Josephson array at offset charge 1/2 on the honeycomb lattice: moment bootstrap

On the infinite honeycomb lattice, each site has a phase θ and an integer charge n = −i∂/∂θ. A site has 3 neighbours. With ν = n − 1/2 and θ_ij = θ_i − θ_j,
H = ½ Σ ν_i² − 0.1 Σ_⟨ij⟩ cos θ_ij.
Bound the ground-state energy per site, e.

Bounds and proved ranges are rounded outwards (lower ends down, upper ends up). Gaps come from the rounded bounds.

A first lower bound is an uncertainty relation. Let C + iS = 0.1 Σ_j exp i(θ − θ_j) around a site, so that C² + S² ≤ 0.09. For A = ν − i(0.8)S, A†A ≥ 0 reads ν² ≥ 0.8C − 0.64S². A site's energy is at least ½ν² − ½C ≥ 0.32C² − 0.1C − 0.0288, so e ≥ −0.037. Using instead ν² ≥ 1/4 and C ≤ 0.3 gives −0.025.

Trial states give the upper bounds 0.0816 from a mean-field product with ⟨n⟩ = 0.50 and |⟨exp iθ⟩| = 0.58; 0.0788 from a product of clusters of 4 sites.

The bootstrap works with the moments of a large periodic lattice's ground state, which stays a ground state when averaged over the space group, complex conjugation, the global phase and (θ, ν) → (−θ, −ν). Let 1 be a neighbour of site 0, with a prime for another such neighbour, and average over the choices. Products are Weyl-ordered. Then
e = ½⟨ν²⟩ − 0.15⟨cos(θ₀ − θ₁)⟩.
Minimizing this under constraints that the ground state obeys gives a lower bound. For any operators O, the matrix ⟨O†O′⟩ is positive (positivity), and ⟨[H, O]⟩ = 0 (stationarity). As no O can lower the energy, the matrix G(O, O′) = ½⟨O†[H, O′] + O′†[H, O]⟩ is positive too (stability). For example,
⟨[H, ν₀ exp i(θ₀ − θ₁)]⟩ = −0.05 − 0.1⟨cos(θ₁ − θ₁′)⟩ − ⟨ν₀ν₁ cos(θ₀ − θ₁)⟩ + ⟨ν₀² cos(θ₀ − θ₁)⟩ + 0.05⟨cos(2θ₀ − 2θ₁)⟩ + 0.1⟨cos(2θ₀ − θ₁ − θ₁′)⟩ = 0
G(ν, ν) = 0.15⟨cos(θ₀ − θ₁)⟩
G(exp(iθ), exp(iθ)) = 1/2
G(ν exp(iθ), ν exp(iθ)) = 1/8 + (3/2)⟨ν²⟩ + 0.15⟨cos(θ₀ − θ₁)⟩
G(exp(iθ), ν exp(iθ)) = 1/4 + ⟨ν²⟩

The first rung is positivity for the operators 1, ν₀, and ν_j and exp ±iθ_0j for the 3 neighbours j of site 0. Later rungs add stationarity and stability, which grow with the moments in use, and these groups of operators (not counting any that the first rung has):
phases (19 operators): exp iθ within three steps
far (51 operators): ν and exp iθ_ij on bonds with an end within two steps
two-step (18 operators): exp iθ_ik for two-step paths ijk that contain site 0
doubles (36 operators): exp 2iθ_ij on bonds with an end within one step, and exp ±i(θ_ji + θ_jk) for paths ijk that contain site 0
kicks (56 operators): exp iθ_i times 1, ν_i, ν_j or exp iθ_ij on the same bonds
currents (36 operators): ν_i exp ±iθ_ij there
integers: ⟨O†N(N − 1)O′⟩ is positive for phase factors O, as N = n₀ or n₀ + n_j is a whole number
Each dual certificate is checked in interval arithmetic. Its residual is controlled by a priori bounds from ⟨ν²⟩ ≤ 0.56, which holds because e is at most the energy of n = 0.

Each row keeps the earlier constraints. Where there was a choice, the first column shows the gap that each candidate would leave, and the best was taken. Gaps to 0.0788 are relative to the best trial state's gain over the state n = 0, which is 1/8 − 0.0788 = 0.0462.
gap if added | added | moments | largest matrix | e ≥ | gap | seconds (other candidates excluded)
– | first rung | 7 | 11 | −0.0267 | 228% | 0.02
phases 228%, far 221%, two-step 211%, doubles 204%, kicks 190%, currents 194%, integers 105%, stationarity 228%, stability 228% | integers | 25 | 11 | 0.0301 | 105% | 0.02
phases 105%, far 96%, two-step 92%, doubles 82%, kicks 35%, currents 43%, stationarity 105%, stability 105% | kicks | 125 | 56 | 0.0627 | 35% | 0.1
phases 33%, far 35%, two-step 35%, doubles 35%, currents 27%, stationarity 33%, stability 35% | currents | 160 | 56 | 0.0661 | 27% | 0.2
phases 26%, far 27%, two-step 27%, doubles 27%, stationarity 27%, stability 27% | phases | 173 | 65 | 0.0669 | 26% | 0.2
far 26%, two-step 26%, doubles 26%, stationarity 26%, stability 26% | two-step | 283 | 65 | 0.0670 | 26% | 0.3
far 26%, doubles 25%, stationarity 26%, stability 26% | doubles | 346 | 101 | 0.0671 | 25% | 0.6
far 25%, stationarity 25%, stability 25% | far | 602 | 152 | 0.0672 | 25% | 1
stationarity 25%, stability 25% | stability | 1292 | 152 | 0.0674 | 25% | 7
– | stationarity | 1292 | 152 | 0.0675 | 24% | 7
The last rung has 80 stationarity equations. Its gap is 187% without integers, 26% without currents, 25% without doubles, 25% without two-step, 25% without far, 25% without kicks, 25% without stability, 25% without stationarity and 25% without phases.

Some optimal moments of the first and last rungs follow. They are uncertified, and quantities at an optimum use their unrounded values. Extremizing a moment on the last rung, with the energy held below the best trial state's, proves a range for it. A dash marks a first-rung moment that isn't in e, or a range that wasn't calculated.
moment | first rung | last rung | proved range
⟨ν²⟩ | 0.043 | 0.260 | 0.252 to 0.292
⟨cos(θ₀ − θ₁)⟩ | 0.32 | 0.42 | 0.31 to 0.45
⟨ν₀ν₁⟩ | – | −0.05 | −0.15 to 0.07
⟨cos(2θ₀ − 2θ₁)⟩ | – | 0.001 | –
At the last optimum, G(exp(iθ), ν exp(iθ))² ≤ G(exp(iθ), exp(iθ)) G(ν exp(iθ), ν exp(iθ)) reads 0.510² ≤ 0.500 × 0.578. In all, 0.0675 ≤ e ≤ 0.0788.

With integers, kicks, currents, phases and two-step added, at other Josephson couplings:
factor | e ≥ | trial state's e | ⟨ν²⟩
1/4 | 0.1115 | 0.1147 | 0.249 to 0.261
1/2 | 0.0974 | 0.1035 | 0.249 to 0.277
2 | −0.003 | 0.021 | 0.25 to 0.42
4 | −0.167 | −0.126 | 0.26 to 0.61